Levels of a power-law potential in two dimensions, bounded by its classical partition function

In the continuum in two dimensions, H = −∇² + V(r) (ħ = 1, mass ½), with V(r) = r^(5/4). Bound the lowest level E for |m| = 0, 1, 2, 3, 4, 6 and 8, from integrals of the Boltzmann factor e^(−tV). Errors, in brackets, are relative to the kinetic energy.

Bounds are rounded outwards (lower ones down, upper ones up). Errors come from the printed numbers, unless stated otherwise.

Dividing out r^|m| makes each of these levels a ground state in D = 2 + 2|m| dimensions. There the classical partition function is Z = cJ/t^(D/2), with J = ∫r^(D−1) e^(−tV) dr and c = 2^(1−D)/Γ(D/2). Golden–Thompson gives e^(−tE) ≤ Z for every t (Symanzik's bound). One can instead bound the kinetic energy by the density's entropy (log-Sobolev), and then use Gibbs' variational principle. That raises the bound to E ≥ (D ln(e/2) − ln Z)/t, which is exact for an oscillator. For comparison, Hardy's inequality gives E ≥ min[V + 0.25(D − 2)²/r²]. From above, ψ = e^(−tV/2) has the energy ⟨V⟩ + 0.25t²⟨V′²⟩, where V′ = 1.25r^(1/4). Integrals are enclosed in interval arithmetic, and errors are measured from the middle of a validated node count's interval.

For m = 0, D = 2, c = 1/2, J = 4Γ(8/5)/(5t^(8/5)) and 1.8163 < E < 1.8164, with a kinetic energy near 0.699.
- Symanzik, at t = 1.8: J ≈ 0.2791 and ln Z ≈ −2.557, so E ≥ 1.420 (57%).
- Log-Sobolev, at t = 1.45: J ≈ 0.39446, so tE is at least about 0.6137 + 1.9949, and E ≥ 1.799 (2.5%). Numerically, Gibbs' step causes 80% of the unrounded error.
- The trial state, at t = 1.4: ⟨V⟩ ≈ 1.1429 and ⟨V′²⟩ ≈ 1.52850, so E ≤ 1.892 (11%).

The log-Sobolev bound in the other sectors:
|m| | c | t | J | ln Z | lower
1 | 1/8 | 1.6 | 0.43096 | −3.8612 | 3.180 (1.6%)
2 | 1/64 | 1.8 | 0.84942 | −6.0854 | 4.403 (1.2%)
3 | 1/768 | 1.9 | 3.1680 | −8.0581 | 5.533 (0.86%)
4 | 1/12288 | 2 | 15.750 | −10.1253 | 6.596 (0.75%)
6 | 1/5898240 | 2.1 | 1145.7 | −13.7400 | 8.588 (0.53%)
8 | 1/5284823040 | 2.24 | 128390 | −17.8836 | 10.449 (0.41%)

The other two lower bounds, the trial state's upper bound, and the true level with its uncertified kinetic energy:
|m| | Hardy | Symanzik | trial state | E between | ⟨T⟩
1 | 1.94 (102%) | 2.51 (56%) | 3.271 (5.8%) | 3.1996 and 3.1997 | 1.23
2 | 3.31 (65%) | 3.47 (56%) | 4.492 (4.1%) | 4.4225 and 4.4226 | 1.70
3 | 4.53 (48%) | 4.36 (56%) | 5.618 (3.1%) | 5.5514 and 5.5515 | 2.14
4 | 5.65 (38%) | 5.21 (55%) | 6.677 (2.4%) | 6.6151 and 6.6152 | 2.54
6 | 7.72 (27%) | 6.78 (55%) | 8.663 (1.7%) | 8.6055 and 8.6056 | 3.31
8 | 9.63 (21%) | 8.25 (55%) | 10.521 (1.4%) | 10.4655 and 10.4656 | 4.03

Hardy beats Symanzik for |m| = 3, 4, 6 and 8, but never beats log-Sobolev here.